Effective mass along ∇z from the ground state's density, in a tetragonal lattice with space group P4₃

In the infinite continuum, H = −∇² + (∇²√ρ)/√ρ has ground state √ρ, where

ρ = 1 + 0.25 C₁ + 0.4 C₂
C₁ = sin x sin z + sin y cos z
C₂ = sin(x + y) cos z + sin(x − y) sin z

The coordinates are the phases of the reciprocal basis vectors, in which ∇² = ∂x² + ∂y² + 0.75∂z². For small k along ∇z the lowest band is φ|k|². Bound φ = m/m*, which is also a mean-field condensate's superfluid fraction at this density.

Bounds are rounded outwards (lower ones down, upper ones up). Percentages come from the printed numbers.

For periodic u, the state √ρ exp(iκ(z + u)) has energy κ²J, where J = ⟨ρ|∇(z + u)|²⟩ is a mean over the cell. The best u is exact to order κ², so φ = min J/0.75. Subdividing the cell proves 0.21 ≤ ρ ≤ 1.79, so φ ≥ 0.21. By Cauchy–Schwarz, any conserved current also gives a lower bound. A uniform one gives φ ≥ 1/⟨1/ρ⟩ ≥ 0.86, and straight streamlines (Leggett) the mean of each line's harmonic mean, φ ≥ 0.87. At fixed z, ρ averages to 1, so no u(z) improves on φ ≤ 1.

Any u has a residual r = ∇·ρ∇(z + u), and correcting it would lower J by exactly ⟨r (−∇·ρ∇)⁻¹ r⟩. Replacing ρ there by its extremes puts the minimum between J − R/0.21 and J − R/1.79, where R = ⟨r (−∇²)⁻¹ r⟩. These twelve waves are needed, with −∇²f = tf:

wave | t | mean square
f₁ = sin x cos z − sin y sin z | 1.75 | 1/2
f₂ = sin(x + y) sin z − sin(x − y) cos z | 2.75 | 1/2
f₃ = cos x + cos y | 1 | 1
f₄ = cos x cos 2z − cos y cos 2z | 4 | 1/2
f₅ = cos x sin 2z − cos y sin 2z | 4 | 1/2
f₆ = cos(2x + y) + cos(x − 2y) | 5 | 1
f₇ = sin x sin y cos 2z | 5 | 1/8
f₈ = cos 2x cos 2z − cos 2y cos 2z | 7 | 1/2
f₉ = cos 2x sin 2z − cos 2y sin 2z | 7 | 1/2
f₁₀ = cos(2x + y) cos 2z − cos(x − 2y) cos 2z | 8 | 1/2
f₁₁ = cos(2x − y) sin 2z − cos(x + 2y) sin 2z | 8 | 1/2
f₁₂ = sin 2x sin 2y sin 2z | 11 | 1/8

∇z·∇C₁ = 0.75 f₁ and ∇z·∇C₂ = −0.75 f₂. So u = 0 has r = 0.1875 f₁ − 0.3 f₂ and R = 0.1875²×(1/2)/1.75 + 0.3²×(1/2)/2.75 ≈ 0.02641, giving 0.832 ≤ φ ≤ 0.981, which gains nothing from below. Next vary u in f₁ and f₂.

−∇·(C₁∇f₁) = (5/2) f₇ − (7/8) f₉
−∇·(C₂∇f₁) = −(3/8) f₄ − (3/8) f₅ − (1/2) f₆ − (7/8) f₁₀ − (7/8) f₁₁
−∇·(C₁∇f₂) = (1/4) f₃ + (5/8) f₄ + (5/8) f₅ − (3/4) f₆ + (9/8) f₁₀ + (9/8) f₁₁
−∇·(C₂∇f₂) = (7/4) f₈ + (11/4) f₁₂

With coefficients c₁ and c₂, J = 0.75 − 0.1875 c₁ + 0.3 c₂ + 0.875 c₁² + 1.375 c₂². Near its minimum, u = 0.11 f₁ − 0.11 f₂ has J ≈ 0.72360 and
r = −0.005 f₁ + 0.0025 f₂ + 0.006875 f₃ + 0.0336875 f₄ + 0.0336875 f₅ + 0.001375 f₆ − 0.06875 f₇ + 0.077 f₈ + 0.0240625 f₉ + 0.0694375 f₁₀ + 0.0694375 f₁₁ + 0.121 f₁₂.
Then R ≈ 0.00169 (its largest parts being 25% from f₈, 18% from f₁₀ and 18% from f₁₁), so 0.9540 ≤ φ ≤ 0.9636. The best u has the symmetry of ∇z·∇ρ, and all such waves up to a cutoff give:

symmetrized waves in u | J/0.75 ≤ | φ ≥ | φ ≤ | width/(1 − φ) | time
6 with t ≤ 2.75 | 0.9648 | 0.9546 | 0.9636 | 24% | 5 ms
15 with t ≤ 5 | 0.9642 | 0.9561 | 0.9633 | 19% | 0.8 ms
35 with t ≤ 9.75 | 0.9627 | 0.9606 | 0.9625 | 5.0% | 12 ms
84 with t ≤ 16.75 | 0.96221 | 0.96194 | 0.96218 | 0.63% | 73 ms
198 with t ≤ 29 | 0.962144 | 0.962114 | 0.962140 | 0.069% | 12 ms
438 with t ≤ 51.75 | 0.9621353 | 0.9621332 | 0.9621351 | 0.0050% | 44 ms

So 1.0393550 ≤ m*/m ≤ 1.0393572. Second order in ρ − 1 gives 1 − 0.02641/0.75, which is provably too high, by about 7.0% of 1 − φ. Along ∇x, φ lies in [0.9590, 0.9591], so that direction is heavier.

Changing the modulation gives:

ρ | second order | certified φ
1 + 0.125 C₁ + 0.2 C₂ | 0.9912 | [0.9910, 0.9911]
1 + 0.4 C₂ | 0.9782 | [0.9773, 0.9774]
1 + 0.25 C₁ | 0.9866 | [0.9863, 0.9864]